Contact forces on a line: energy bounds for AAB, ABB and AABB with masses 3 : 2

Particles on a continuous line, at zero total momentum, have H = Σpᵢ²/2mᵢ − Σgᵢⱼ δ(xᵢ − xⱼ), with ħ = 1, masses m_A = 3 and m_B = 2, and couplings g_AA = 2, g_AB = 1 and g_BB = 0. Like particles are bosons. Bound the bottom E of the spectrum of AAB, ABB and AABB, and test its stability.

Bounds given as decimals are rounded outwards (lower ones down, upper ones up), and decimal values of ε down. Percentages come from the printed numbers.

Pairs. If the kinetic energy is shared out as Σaᵢⱼpᵢⱼ², with pᵢⱼ conjugate to xᵢ − xⱼ, each attractive pair contributes at least −g²/4a. With μ the reduced mass, the naive a = 1/[2μ(N − 1)], for N particles, drops the pairs' overall motion, and Hall and Post's a = (mᵢ + mⱼ)/(2μΣm) does not. Their optimized version also mixes spectators' momenta into each pᵢⱼ (particles are numbered alphabetically). Percentages are gaps to the best upper bound, relative to its size.
For AAB, the attractive pairs AA and AB get a = (1/6, 5/24) and E ≥ −6 + 2 × (−6/5) = −42/5 (63%), or a = (1/4, 25/96) and E ≥ −4 + 2 × (−24/25) = −148/25 (15%). With p₁₂ = (p₁ − p₂)/2 and p₁₃ = (p₁ − p₃)/2 + (1/4)p₂, the shares can be a = (0.30612, 0.21768), rounded down, and E ≥ −5.564 (8.3%).
For ABB, the attractive pairs AB get a = 5/24 and E ≥ 2 × (−6/5) = −12/5 (96%), or a = 25/84 and E ≥ 2 × (−21/25) = −42/25 (37%). With p₁₂ = (p₁ − p₂)/2 + (30/103)p₃, the shares can be a = 0.3992, rounded down, and E ≥ −1.253 (2.1%).
For AABB, the attractive pairs AA and AB get a = (1/9, 5/36) and E ≥ −9 + 4 × (−9/5) = −81/5 (120%), or a = (1/5, 5/24) and E ≥ −5 + 4 × (−6/5) = −49/5 (33%). With p₁₂ = (p₁ − p₂)/2 and p₁₃ = (p₁ − p₃)/2 + (3/11)(p₂ + p₄), the shares can be a = (0.29028, 0.20833), rounded down, and E ≥ −8.246 (12%).

Orderings. Cut space into the orderings of the particles, and split each contact's g into shares y and y′ for the two orderings that meet there. In one ordering, give the particles numbers u that step up by y from left to right. Completing the squares |∂ᵢΨ + 2mᵢuᵢΨ|², with Σmu shifted to 0, absorbs those shares and leaves the energy ε = −2[Σmu² − (Σmu)²/Σm], so E ≥ min ε. One choice is y = g/2. Another is Barta's, 2mᵢuᵢ = −∂ᵢ ln ψ for ψ = exp(−Σκᵢⱼ|xᵢ − xⱼ|) with κ = μg, and then ε is ψ's local energy. Mirror images are counted together.
For AAB, κ = 3 (AA) and 6/5 (AB).
ordering | ε for y = g/2 | 2mu from ψ | its ε
AAB | −6 | −21/5, 9/5, 12/5 | −123/25
ABA | −3 | −21/5, 0, 21/5 | −147/25
Halving is limited by AAB, where u = (0, 1, 3/2) and E ≥ −2[15/2 − 6²/8] = −6 (17%). Barta's choice is limited by ABA, and gives E ≥ −147/25 (14%).
For ABB, κ = 6/5 (AB) and 0 (BB).
ordering | ε for y = g/2 | 2mu from ψ | its ε
ABB | −6/7 | −12/5, 6/5, 6/5 | −42/25
BAB | −2 | −6/5, 0, 6/5 | −18/25
Halving is limited by BAB, where u = (0, 1/2, 1) and E ≥ −2[11/4 − (7/2)²/7] = −2 (63%). Barta's choice is limited by ABB, and gives E ≥ −42/25 (37%).
For AABB, κ = 3 (AA), 6/5 (AB) and 0 (BB).
ordering | ε for y = g/2 | 2mu from ψ | its ε
AABB | −39/5 | −27/5, 3/5, 12/5, 12/5 | −39/5
ABAB | −31/5 | −27/5, 0, 3, 12/5 | −39/5
ABBA | −3 | −27/5, 0, 0, 27/5 | −243/25
BAAB | −11 | −12/5, −3, 3, 12/5 | −147/25
Halving is limited by BAAB, where u = (0, 1/2, 3/2, 2) and E ≥ −2[31/2 − 10²/10] = −11 (50%). Barta's choice is limited by ABBA, and gives E ≥ −243/25 (32%).

Best shares. Maximizing min ε, with y + y′ ≥ g at each contact, is a convex problem, whose solution is rounded here. The last column compares its multipliers with the orderings' probabilities in the best one-term trial state, each rounded so that they add up to 1. For AAB:
ordering | y | ε | probability
AAB | 1, 0.345 | −5.143 | 0.756 / 0.771
ABA | 0.655, 0.655 | −5.149 | 0.244 / 0.229
So E ≥ −5.149, and with six decimals in y, E ≥ −5.1437 (0.097%, 0.05 s).
For ABB:
ordering | y | ε | probability
ABB | 0.604, 0 | −1.251 | 0.604 / 0.531
BAB | 0.396, 0.396 | −1.255 | 0.396 / 0.469
So E ≥ −1.255, and with six decimals in y, E ≥ −1.253 (2.1%, 0.01 s).
For AABB:
ordering | y | ε | probability
AABB | 1, 0.456, 0 | −7.387 | 0.355 / 0.337
ABAB | 0.759, 0.544, 0.215 | −7.385 | 0.301 / 0.295
ABBA | 0.785, 0, 0.785 | −7.395 | 0.086 / 0.074
BAAB | 0.241, 1, 0.241 | −7.393 | 0.258 / 0.294
So E ≥ −7.395, and with six decimals in y, E ≥ −7.389 (0.43%, 0.02 s).

Upper bounds. The state exp(−Σ c × gap between neighbours) is continuous if each rate c depends only on the two groups that the gap separates, and an ordering then has weight Π1/c, as does its mirror image.
For AAB, ψ has c = 21/5 (A|AB) and 12/5 (B|AA), and the weighted mean of its ε gives E ≤ −77/15. Rates (4.2, 2.5) give −5.1369, and a sum of six such terms gives −5.1387 (0.2 s).
For ABB, ψ has c = 12/5 (A|BB) and 6/5 (B|AB), and the weighted mean of its ε gives E ≤ −6/5. Rates (2.3, 1.3) give −1.219, and a sum of six such terms gives −1.227 (0.2 s).
For AABB, ψ has c = 27/5 (A|ABB), 12/5 (B|AAB), 24/5 (AA|BB) and 27/5 (AB|AB), and the weighted mean of its ε gives E ≤ −7.300. Rates (5.2, 2.6, 4.8, 5.5) give −7.341, and a sum of six such terms gives −7.357 (1.5 s).

Result. The same method bounds the fragments, whose energies are the break-up thresholds. For AAB, −5.1437 ≤ E ≤ −5.1387. The thresholds obey E(AA) ≥ −3 and E(AB) ≥ −3/5, so AAB is stable by at least 2.1. For ABB, −1.253 ≤ E ≤ −1.227. The thresholds obey E(AB) ≥ −3/5 and E(BB) ≥ 0, so ABB is stable by at least 0.62. For AABB, −7.389 ≤ E ≤ −7.357. The thresholds obey E(AAB) ≥ −5.144, E(BB) + E(AA) ≥ −3.000, E(ABB) ≥ −1.253 and E(AB) + E(AB) ≥ −1.200, so AABB is stable by at least 2.2.